Using the spin of an open shell in a 2-RDM bound: 9 electrons in 6 orbitals of the carbon dioxide anion with its C–O3 bond stretched to 1.65 Å

The carbon dioxide anion (CO₂⁻, SMILES O=[C][O-], with its heavy atoms numbered from the left), with its C–O3 bond stretched from 1.25 to 1.65 Å. It lies in the xy plane. Bond lengths in Å: O1–C 1.25. We keep 9 electrons in 6 localized ROHF/6-31G orbitals of the doublet, and freeze the other 14. Filled in the mean field: 1 = σ(C–O3), 2 = π(O1–C), 3 = p(O3), 4 = pz(O3). Half filled: 5 = σ*(O1–C–O3). Empty: 6 = σ*(C–O3).

H = Σ h_pq E_pq + ½ Σ (pq|rs)(E_pq E_rs − δ_qr E_ps), where E_pq = a_p†a_q + b_p†b_q, and a and b annihilate up and down electrons. Our bounds are for this finite model, defined by these rounded integrals, with h_pq = h_qp, (pq|rs) = (qp|rs) = (rs|pq) and all others zero. Repulsion integrals under 12 were replaced by their mean field. All energies are in millihartree.
h11 = −3806, h22 = −2801, h33 = −3844, h44 = −3827, h55 = −3214, h66 = −3388, h12 = −129, h13 = −37, h15 = −415, h16 = 153, h23 = −76, h25 = −214, h26 = −116, h35 = 144, h36 = 120, h56 = 400
(11|11) = 595, (11|22) = 310, (11|33) = 443, (11|44) = 441, (11|55) = 469, (11|66) = 538, (22|22) = 652, (22|33) = 225, (22|44) = 218, (22|55) = 354, (22|66) = 357, (33|33) = 697, (33|44) = 632, (33|55) = 421, (33|66) = 505, (44|44) = 701, (44|55) = 416, (44|66) = 498, (55|55) = 459, (55|66) = 466, (66|66) = 584
(12|12) = 12, (13|13) = 21, (14|14) = 21, (15|15) = 109, (16|16) = 99, (25|25) = 64, (26|26) = 45, (34|34) = 33, (35|35) = 31, (36|36) = 40, (45|45) = 15, (46|46) = 20, (56|56) = 102
(11|16) = 56, (11|23) = 16, (11|25) = 67, (11|26) = 51, (11|36) = 12, (11|56) = −24, (22|15) = −37, (22|16) = 39, (22|25) = −99, (22|26) = −67, (22|35) = 31, (22|36) = 36, (22|56) = 94, (33|12) = 27, (33|15) = 127, (33|16) = −80, (33|25) = 42, (33|26) = 14, (33|35) = −66, (33|36) = −68, (33|56) = −134, (44|12) = 26, (44|15) = 127, (44|16) = −83, (44|25) = 41, (44|26) = 12, (44|35) = −57, (44|36) = −59, (44|56) = −140, (55|25) = 41, (55|26) = 22, (55|56) = −13, (66|12) = 23, (66|13) = 24, (66|15) = 53, (66|16) = 16, (66|25) = 43, (66|26) = 38, (66|56) = −41
(12|15) = 28, (12|56) = −14, (13|15) = 13, (13|35) = 13, (15|16) = −45, (15|25) = −12, (15|26) = −12, (15|35) = −34, (15|36) = −26, (15|56) = −78, (16|26) = 20, (16|35) = 26, (16|36) = 36, (16|56) = 61, (23|25) = 12, (23|26) = 13, (25|26) = 48, (25|56) = −12, (35|56) = 36, (36|56) = 37, (45|46) = −12

How cheaply can we narrow the window on the energy E of the lowest doublet, and how much comes from its spin alone? The variational 2-RDM (two-electron reduced density matrix) lower bound, or bootstrap, is a semidefinite program. Its unknowns are the one- and two-body moments (expectation values), and it minimizes ⟨H⟩ under conditions that the true state meets. The moments that it finds, the minimizer, need not be those of any state. They can be taken real, and averaged over spin rotations and the changes of orbitals' signs that leave H unchanged. For an open shell, averaging over rotations makes the program smaller but the bound weaker. We start with the sum rules ⟨N⟩ = 9, ⟨E_pq N⟩ = 9⟨E_pq⟩ and ⟨S²⟩ = ¾, and with ⟨O†O⟩ ≥ 0 for every O that removes two electrons (the P condition), adds two (Q) or moves one (G). Our plan from the start is to take the state with Sz = S in place of the average over rotations. In the first step we compare that with some cheap conditions, and then we set a target for the gap. At each later step we try further conditions, going on to larger ones, up to a limit, if none gains much. We shortlist them by their results, and from that list keep the cheapest that meets the target, or else the cheapest that gains at least nine tenths as much as the best.

For orbital 1, say, α1 = a1†a1, β1 = b1†b1, α1′ = 1 − α1, n1 = E11, m1 = 2 − n1, q1 = n1 − 1, S1 is its spin, and z1, s1 and d1 project on zero, single and double occupation. A configuration lists the number of electrons in each orbital. The upper bound comes from a trial state, here the lowest doublet eigenvector, at −17164.699. Its main configurations, with their weights rounded down, are 222210 91.3%, 221220 3.5%, 221211 1.4%, 122211 1.1%, 121221 0.52%, 022212 0.50%. Numbers are computed in floating point unless they are called proved. Proved bounds are rounded outwards. Unproved energies and gains can be off by 1 in their last digit, as we round them so that they add up. Working uses the printed numbers, an expectation value given without working uses the unrounded moments, and a 0 may be a small number rounded.

Step 1. P, Q and G give −17168.160, which leaves a gap of 3.461. We show a few of the moments, rounded, in units of 10⁻⁴. We mostly pick ones that differ a lot from the trial state's, or that a test below depends on.
moment | meaning | trial state | minimizer
d6 | σ*(C–O3) doubly occupied | 140 | 209
m3 | holes in p(O3) | 628 | 757
q5 | excess electrons in σ*(O1–C–O3) | 394 | 495
s5 | σ*(O1–C–O3) singly occupied | 9509 | 9416
S1·S5 | spin correlation of σ(C–O3) and σ*(O1–C–O3) | −67 | −97
E61 | an electron from σ(C–O3) to σ*(C–O3) | −333 | −315
E61² | a pair from σ(C–O3) to σ*(C–O3) | −1350 | −1665
Against the trial state, the minimizer changes the terms of H that move no electrons by +5.92. Among the others, it saves most on moving an electron from σ(C–O3) to σ*(C–O3) (−3.47), then a pair from σ(C–O3) to σ*(C–O3) (−3.11), then two electrons from σ(C–O3) and p(O3) to σ*(O1–C–O3) and σ*(C–O3) (−1.37).

Erdahl's T1 condition is ⟨O†O + OO†⟩ ≥ 0 for any sum O of products of three annihilators. The three-body terms cancel. T2 is like T1, but for products of a creator followed by two annihilators. T2′ extends T2 by letting each of its two squares add its own single annihilators, on any of the same orbitals, to O. Braces limit O to some orbitals. Three sets in braces give the orbitals for each of O's three factors. Doublet or quartet limits O to that spin.
A condition's cost is its number of Lagrange multipliers: one for an equation or inequality, and r(r + 1)/2 for each spin block with r rows, which makes 2034 for P, Q and G. Its least eigenvalue is that of its matrix at the current minimizer, in the moments' units, with a row for each distinct product of operators. Its gain is the rise in the bound when we add it and solve again.
Instead of averaging over rotations, we can take the member |ψ⟩ of the multiplet with Sz = S. Its up and down moments are then separate unknowns, the sum rules say that N↑ − 5, N↓ − 4 and S₊ = Σ a_p†b_p annihilate it, and each block has one change in Sz instead of one spin.
To search for good orbitals for a type of condition, we estimate the gains of many choices, solve with up to three of the most promising, and list the best. Other candidates may just take the orbitals of a numbered test. In all we solve with 11 conditions, and list 5.
condition | cost | least eigenvalue | gain
T1 on {1,3,5,6} | 220 | −24 | 0.192
quartet T2 on {1,2,3,5,6} | 1275 | −29 | 0.986
T2 on {1,3,5,6}†{1,5}{1,3,5,6} | 1386 | −45 | 1.133
T2′ on {1,3,5,6}†{1,5}{1,3,5,6} | 1806 | −57 | 1.422
P, Q and G for Sz = S | 5772 | – | 2.400
Taking Sz = S gains most in this table, but we put a low cap on the others' cost. Adding all of T1 instead would gain 0.945 at a cost of 2695. As planned, we take Sz = S from now on, and the gap falls to 1.061. We set a target of 0.1.

Step 2.
moment | meaning | trial state | minimizer
s5 | σ*(O1–C–O3) singly occupied | 9509 | 9418
α3 − β3 | spin density of p(O3) | 471 | 549
α5 − β5 | spin density of σ*(O1–C–O3) | 9159 | 9055
S1·S5 | spin correlation of σ(C–O3) and σ*(O1–C–O3) | −67 | −77
E61 | an electron from σ(C–O3) to σ*(C–O3) | −333 | −342

The negative eigenvalues of the whole T1 matrix, over spin orbitals, add up to −105 in those units, with most weight on products of the orbitals 156 (26%), 356 (17%), 166 (13%) and 136 (9%). Those of T2 add up to −923, led by 6†56 (6%), 3†16 (5%), 5†16 (5%) and 6†36 (4%).

To find the numbered tests, we scan thousands of simple inequalities and equations at the minimizer, and pick a few that it breaks, favouring short ones with a large estimated gain.

(1) This tests the amplitude for moving two electrons from σ(C–O3) and σ*(O1–C–O3) to p(O3) and σ*(C–O3) with the T2 operators u = a1†b1b5, v = a1†b3b5 and w = a1†b3b6, writing (u,v) for ⟨u†v + vu†⟩.
(u,u) = ⟨α1′β1β5 + α1β1′β5′⟩ = ⟨β1′ − α1′β1′ + α1′β5 − β1′β5⟩ = 250 − 63 + 23 − 170 = 40
(v,v) = ⟨α1′β3β5 + α1β3′β5′⟩ = ⟨β3′ − α1′β3′ + α1′β5 − β3′β5⟩ = 636 − 18 + 23 − 587 = 54
(w,w) = ⟨α1′β3β6 + α1β3′β6′⟩ = ⟨β3′ − α1′β3′ + α1′β6 − β3′β6⟩ = 636 − 18 + 61 − 121 = 558
(u,v) = ⟨−b3†b1 + b3†b1α1′ + b3†b1β5⟩ = −49 + (−5) + 79 = 25
(u,w) = ⟨b3†b6†b5b1⟩ = −148
(v,w) = ⟨b6†b5α1′ − b6†b5β3′⟩ = −16 − (−25) = 9
For O = 4u − 2v + w, (O,O) = 16(40) + 4(54) + 558 − 16(25) + 8(−148) − 4(9) = −206, which is impossible. The trial state gives 80. Mixing in 206/286 ≈ 72% of the trial state would repair it, so alone it can close at most that much of the gap.

(2) In a doublet, the spins of p(O3) and σ*(C–O3) are correlated equally along every axis, since 3 S3z S6z − S3·S6 has spin 2, which can't couple ½ to ½.
⟨3 S3z S6z − S3·S6⟩ = ⟨−½ α3′α6 + ½ β3′α6 + ½ α3′β6 + a3†b6†b3a6 − ½ β3′β6⟩ = −½(87) + ½(155) + ½(35) + 1 − ½(121) = −8, which is impossible.

We can ask that a few orbitals have a positive reduced density matrix, with only the electron numbers and spins that the other orbitals can complete. Its higher moments are new unknowns, shared with any other condition on those orbitals. Spin-resolved P, Q and G count only the part of O|ψ⟩ whose spin equals its Sz = M ≥ 0. With O′ = [S₊, O] and O″ = [S₊, O′], its squared norm is ⟨O†O⟩ − ⟨O′†O′⟩/(2M + 2) + ⟨O″†O″⟩/(2(2M + 2)(2M + 3)). The quadrupole sum rules say that all two-body operators of spin 2 have zero expectation in a doublet. A triangle inequality says that the probabilities of an occupation pattern on three spin orbitals and of its opposite have a nonnegative sum.
We solve with 15 conditions, and list 12.
condition | cost | least eigenvalue | gain
(1) alone | 1 | – | 0.081
quadrupole sum rules | 120 | – | 0.380
T2 on {1}†{1,3}{5,6} | 176 | −12 | 0.092
density matrices of {1,3,6}, {1,5,6} and {3,5,6} | 300 | – | 0.527
T1 on {3,5}{5,6}{1,3,6} | 400 | −14 | 0.049
T1 on {1,3,5,6} | 620 | −24 | 0.128
spin-resolved Q | 786 | 0 | 0.000
spin-resolved P | 786 | −2.1 | 0.002
all triangle inequalities | 880 | −1.3 | 0.006
T2′ on {3,6}†{1,6}{1,5,6} | 972 | −34 | 0.181
T2 on {1,3,6}†{1,6}{1,5,6} | 1212 | −35 | 0.275
spin-resolved G | 3294 | −15 | 0.272
We keep the density matrices of {1,3,6}, {1,5,6} and {3,5,6}, and the gap falls to 0.534.

Step 3. The unit is now 10⁻⁵.
moment | meaning | trial state | minimizer
s5 | σ*(O1–C–O3) singly occupied | 95092 | 94575
z4 | pz(O3) empty | 88 | 92
α3 − β3 | spin density of p(O3) | 4709 | 5098
α5 − β5 | spin density of σ*(O1–C–O3) | 91588 | 91025
E61E53 | electrons from σ(C–O3) to σ*(C–O3) and from p(O3) to σ*(O1–C–O3) | −8317 | −9053

The negative eigenvalues of T1 add up to −379, led by 156 (30%), 356 (19%), 166 (15%) and 366 (9%).

(3) In a doublet, the spins of σ*(O1–C–O3) and σ*(C–O3) are correlated equally along every axis, since S5·S6 − 3 S5z S6z has spin 2, which can't couple ½ to ½.
⟨S5·S6 − 3 S5z S6z⟩ = ⟨−½ α5α6 + ½ β5α6 + ½ α5β6 − a5†b6†b5a6 − ½ β5β6⟩ = −½(2216) + ½(2305) + ½(1753) − 687 − ½(591) = −61.5, which is impossible.

(4) This tests the amplitude for moving an electron from p(O3) to σ*(O1–C–O3) with the T2 operators u = a4†b3b4 and v = a4†b4b5.
(u,u) = ⟨β3α4′β4 + β3′α4β4′⟩ = ⟨α4′ − β3′α4′ + β3′β4′ − α4′β4′⟩ = 94 − 2 + 0 − 92 = 0
(v,v) = ⟨α4′β4β5 + α4β4′β5′⟩ = ⟨β4′ − α4′β4′ + α4′β5 − β4′β5⟩ = 167 − 92 + 49 − 133 = −9, which is already impossible
(u,v) = ⟨−b5†b3α4′ + b5†b3β4′⟩ = −(−8) + 3 = 11
For O = u − v, (O,O) = 0 + (−9) − 2(11) = −31, which is impossible. The trial state gives 0.

We solve with 10 conditions, and list 9.
condition | cost | least eigenvalue | gain
(4) alone | 1 | – | 0.005
(4) with any coefficients | 3 | −15 | 0.005
quadrupole sum rules | 120 | – | 0.252
density matrices of {1,3,5}, {2,4,5}, {3,4,5} and {4,5,6} | 400 | – | 0.100
T1 on {1,2,5,6} | 620 | −7.7 | 0.000
spin-resolved Q | 786 | 0 | 0.000
spin-resolved P | 786 | 20 | 0.000
all triangle inequalities | 880 | −7.9 | 0.001
spin-resolved G | 3294 | −67 | 0.157
We keep the quadrupole sum rules, and the gap falls to 0.282.

Step 4. The unit is now 10⁻⁴.
moment | meaning | trial state | minimizer
q5 | excess electrons in σ*(O1–C–O3) | 394 | 414
s5 | σ*(O1–C–O3) singly occupied | 9509 | 9486
α3 − β3 | spin density of p(O3) | 471 | 488
α5 − β5 | spin density of σ*(O1–C–O3) | 9159 | 9135
E61E53 | electrons from σ(C–O3) to σ*(C–O3) and from p(O3) to σ*(O1–C–O3) | −832 | −880
Against the trial state, the minimizer changes the terms of H that move no electrons by +0.978. Among the others, it saves most on moving two electrons from σ(C–O3) and p(O3) to σ*(O1–C–O3) and σ*(C–O3) (−0.432), then an electron from σ(C–O3) to σ*(C–O3) (−0.175).

The negative eigenvalues of T1 add up to −13, led by 156 (25%), 356 (20%), 136 (11%) and 166 (9%). Those of T2 add up to −150, led by 6†56 (7%), 6†16 (4%), 6†36 (4%) and 5†16 (4%).

We solve with 9 conditions, and list 8.
condition | cost | least eigenvalue | gain
T1 on {1,2,3} | 92 | 9160 | 0.000
density matrices of {1,2,3}, {1,2,6}, {2,4,5} and {3,4,5} | 400 | – | 0.026
T1 on {1,3,5,6} | 620 | −0.19 | 0.000
spin-resolved Q | 786 | 0 | 0.000
spin-resolved P | 786 | 3.6 | 0.000
T2 on {3,5,6}†{1,5}{5,6} | 1020 | −0.52 | 0.002
T2′ on {1,5,6}†{3}{1,5,6} | 1350 | −0.13 | 0.000
spin-resolved G | 3294 | −2.3 | 0.096
We keep spin-resolved G, and the gap falls to 0.186.

Step 5. The unit is now 10⁻⁵.
moment | meaning | trial state | minimizer
q5 | excess electrons in σ*(O1–C–O3) | 3944 | 4126
s5 | σ*(O1–C–O3) singly occupied | 95092 | 94893
α3 − β3 | spin density of p(O3) | 4709 | 4856
α5 − β5 | spin density of σ*(O1–C–O3) | 91588 | 91387
E61E53 | electrons from σ(C–O3) to σ*(C–O3) and from p(O3) to σ*(O1–C–O3) | −8317 | −8699

The negative eigenvalues of T1 add up to −76, led by 156 (28%), 356 (20%), 136 (9%) and 166 (8%). Those of T2 add up to −884, led by 6†56 (7%), 6†16 (5%), 6†36 (4%) and 5†16 (4%).

We solve with 9 conditions, and list 6.
condition | cost | least eigenvalue | gain
density matrices of {1,4,5}, {2,4,5}, {3,4,5} and {4,5,6} | 400 | – | 0.003
T1 on {1,2,3,4} | 620 | 91632 | 0.000
spin-resolved P | 786 | 32 | 0.000
spin-resolved Q | 786 | 0 | 0.000
T1 on {1,2,3,5,6} | 2660 | −41 | 0.064
T2 on {3,5,6}†{1,5}{1,3,5,6} | 2892 | −19 | 0.020
We keep T1 on {1,2,3,5,6}, and the gap falls to 0.122.

Step 6. The unit is now 10⁻⁶.
moment | meaning | trial state | minimizer
z4 | pz(O3) empty | 878 | 925
q5n6 | excess electrons in σ*(O1–C–O3) times electrons in σ*(C–O3) | 12 | 681
α3 − β3 | spin density of p(O3) | 47090 | 47850
α5 − β5 | spin density of σ*(O1–C–O3) | 915878 | 914729
E61E53 | electrons from σ(C–O3) to σ*(C–O3) and from p(O3) to σ*(O1–C–O3) | −83166 | −85226

The negative eigenvalues of T1 add up to −281, led by 356 (22%), 156 (20%), 136 (13%) and 366 (10%). Those of T2 add up to −8006, led by 6†56 (4%), 6†16 (4%), 5†16 (3%) and 6†36 (3%).

(5) X = α4′ + β5 − β4′ takes integer values, so X(X − 1) ≥ 0.
⟨½X(X − 1)⟩ = ⟨β4′ − α4′β4′ + α4′β5 − β4′β5⟩ = 975 − 925 + 523 − 586 = −13, which is impossible. The trial state gives 0.

We solve with 10 conditions, and list 9.
condition | cost | least eigenvalue | gain
(5) alone | 1 | – | 0.000
density matrices of {1,4,5}, {2,4,5}, {3,4,5} and {4,5,6} | 400 | – | 0.006
T1 on {1,2,3,4} | 620 | 917258 | 0.000
spin-resolved Q | 786 | 0 | 0.000
spin-resolved P | 786 | 334 | 0.000
all triangle inequalities | 880 | −13 | 0.000
T2 on {3,5,6}†{1,5}{1,3,5,6} | 2892 | −82 | 0.004
T2′ on {1,3,5,6}†{1,3,6}{1,5,6} | 8432 | −292 | 0.074
all of T1 | 8610 | −217 | 0.032
The last addition has raised the gain of the density matrices of {1,4,5}, {2,4,5}, {3,4,5} and {4,5,6} from 0.003 to 0.006. We keep T2′ on {1,3,5,6}†{1,3,6}{1,5,6}, and the gap falls to 0.048.

That meets the target. All three spin-resolved conditions and the quadrupole sum rules, in place of our additions, would leave 0.605. Leaving out each addition in turn would lose 0.011, 0.048, 0.010, 0.006 and 0.074. So spin-resolved G, the costliest that the target can spare, could now be dropped, which would save 3294 and leave a gap of 0.058. For comparison, P, Q and G for Sz = S would leave 0.286 with all of T1 at a cost of 8610, or 0.000 with all of T2′ at a cost of 109632.

For the conditions that we kept, the Lagrange multipliers write H as a constant plus terms with nonnegative expectation values (a sum-of-squares certificate, too long to print). Rounding them and the trial state, checking in exact arithmetic and rounding the result outwards proves −17164.748 ≤ E ≤ −17164.699.
Evaluating the certificate in the trial state shows where the remaining gap is, rounded so as to add up: 0.005 in Q, 0.003 in G, 0.001 in the density matrices of {1,3,6}, {1,5,6} and {3,5,6}, 0.015 in spin-resolved G, 0.012 in T1 on {1,2,3,5,6} and 0.012 in T2′ on {1,3,5,6}†{1,3,6}{1,5,6}. The other conditions have under 0.001 each.